An interlayer exciton in a magnetic field

The carriers' planes are d = 0.2 apart, so v = 1/√(r² + 0.04). In excitonic units the relative motion in the continuum plane has H = −½∇² + V, with V = −v + 0.0078125r² for equal masses and zero pseudomomentum in a field B = 0.25. Enclose E, the lowest level with angular momentum m = 2.

Bounds are rounded outwards (lower ones down, upper ones up), and coefficients so as to lower each tangent and raise the parabola. Gaps and percentages come from the printed numbers.

On radial functions, with measure r dr, H = −½(d²/dr² + (1/r)d/dr) + 2/r² + V. Near 0, v ≈ 5 − 62.5r², and far out v ≈ 1/r − 0.02/r³. Since V ≥ −1/r, the Coulomb level with no nodes, n = 5/2, gives E ≥ −1²/(2·2.5²) = −2/25. V is convex in 1/r, so it lies above its tangent at r = 3.7, 0.32 − 1.788/r. Hence E ≥ 0.32 − 1.788²/(2·2.5²) ≥ 0.0642. V is concave in r², so it lies below the parabola −0.3482 + 0.01409r² that touches at r = 4.3. Its frequency is ω = √0.02818, so E ≤ −0.3482 + 3ω ≤ 0.1555.

The positive function ψ = r² (r + 33)^(118.8) exp(−3.95r) has
  Hψ/ψ = V − 7.80125 + 0.875/r + 478.26/(r + 33) − 6997.32/(r + 33)².
Interval arithmetic shows that this exceeds 0.106 everywhere, so by Barta's theorem E does too.
Some values, each from the unrounded v:
r | r·v | V | tangent | parabola | Hψ/ψ
0.1 | 0.447 | −4.47 | −17.6 | −0.348 | 4.54
0.4 | 0.894 | −2.23 | −4.15 | −0.346 | 0.198
1 | 0.981 | −0.973 | −1.47 | −0.334 | 0.114
2 | 0.995 | −0.466 | −0.574 | −0.292 | 0.122
3 | 0.998 | −0.262 | −0.276 | −0.221 | 0.114
4 | 0.999 | −0.125 | −0.127 | −0.123 | 0.107
6 | 0.999 | 0.115 | 0.0220 | 0.159 | 0.122
10 | 1.00 | 0.681 | 0.141 | 1.06 | 0.305
20 | 1.00 | 3.08 | 0.231 | 5.29 | 1.85

Temple's E ≥ ⟨H⟩ − variance/(ρ − ⟨H⟩) needs a floor ρ under all but one level of m = 2. The tangent at r = 4.7, with n = 7/2, gives 0.5173 − 2.62²/(2·3.5²) ≥ 0.2371. Counting nodes in a staircase below V gives ρ = 0.385. The trial φ = r² (1 + 0.96r)exp(−0.96r) has Hφ = r² (2.7648 − 0.442368r)exp(−0.96r) + Vφ, so ⟨H⟩ ≈ 0.2765 − 0.2953 + 0.1373 = 0.1185, the first term being kinetic, with variance 0.00249. Subtracting 0.00249/0.267 gives E ≥ 0.1091.

Lehmann's and Ritz's bounds from r² (1 + αr)exp(−αr), with a geometric sequence of α chosen afresh in each row. The moments (uncertified) are Ritz's, and the variance is that of the mixture with the highest Temple bound. Gaps are relative to the last ⟨v⟩.
functions | first α | ratio | ⟨r⟩ | ⟨v⟩ | variance | lower | upper | gap/⟨v⟩ | seconds, given the α
1 | 0.96 | – | 3.93 | 0.295 | 0.0025 | 0.1091 | 0.1186 | 0.033 | 0.005
2 | 0.75 | 1.2 | 3.82 | 0.301 | 0.0013 | 0.1114 | 0.1162 | 0.016 | 0.006
3 | 1.2 | 1.2 | 3.88 | 0.292 | 4.0e-4 | 0.1134 | 0.1147 | 0.0045 | 0.008
5 | 0.7 | 1.2 | 3.88 | 0.291 | 7.4e-5 | 0.11415 | 0.11428 | 4.5e-4 | 0.009
8 | 0.6 | 1.2 | 3.88 | 0.291 | 2.7e-5 | 0.114225 | 0.114250 | 8.6e-5 | 0.01
12 | 0.7 | 1.2 | 3.88 | 0.291 | 1.5e-7 | 0.11424571 | 0.11424627 | 1.9e-6 | 0.02
17 | 0.4 | 1.2 | 3.88 | 0.291 | 1.9e-8 | 0.114246145 | 0.114246213 | 2.3e-7 | 0.02

So 0.114246145 ≤ E ≤ 0.114246213. Half of the variance comes from r < 6.7 with one function, and from r < 6.4 with 17. Relative to ⟨v⟩, the earlier lower bounds fall short of the best upper one by 67% (Coulomb), 17% (tangent) and 2.8% (Barta).

Varying B:
B | tangent | parabola | lower | upper
0.0875 | −0.0511 | −0.0071 | −0.03762 | −0.03761
0.175 | 0.0063 | 0.0756 | 0.03889 | 0.03892
0.25 | 0.0642 | 0.1555 | 0.11424 | 0.11425
0.35 | 0.1497 | 0.2685 | 0.22227 | 0.22232
0.7 | 0.475 | 0.6945 | 0.63480 | 0.63482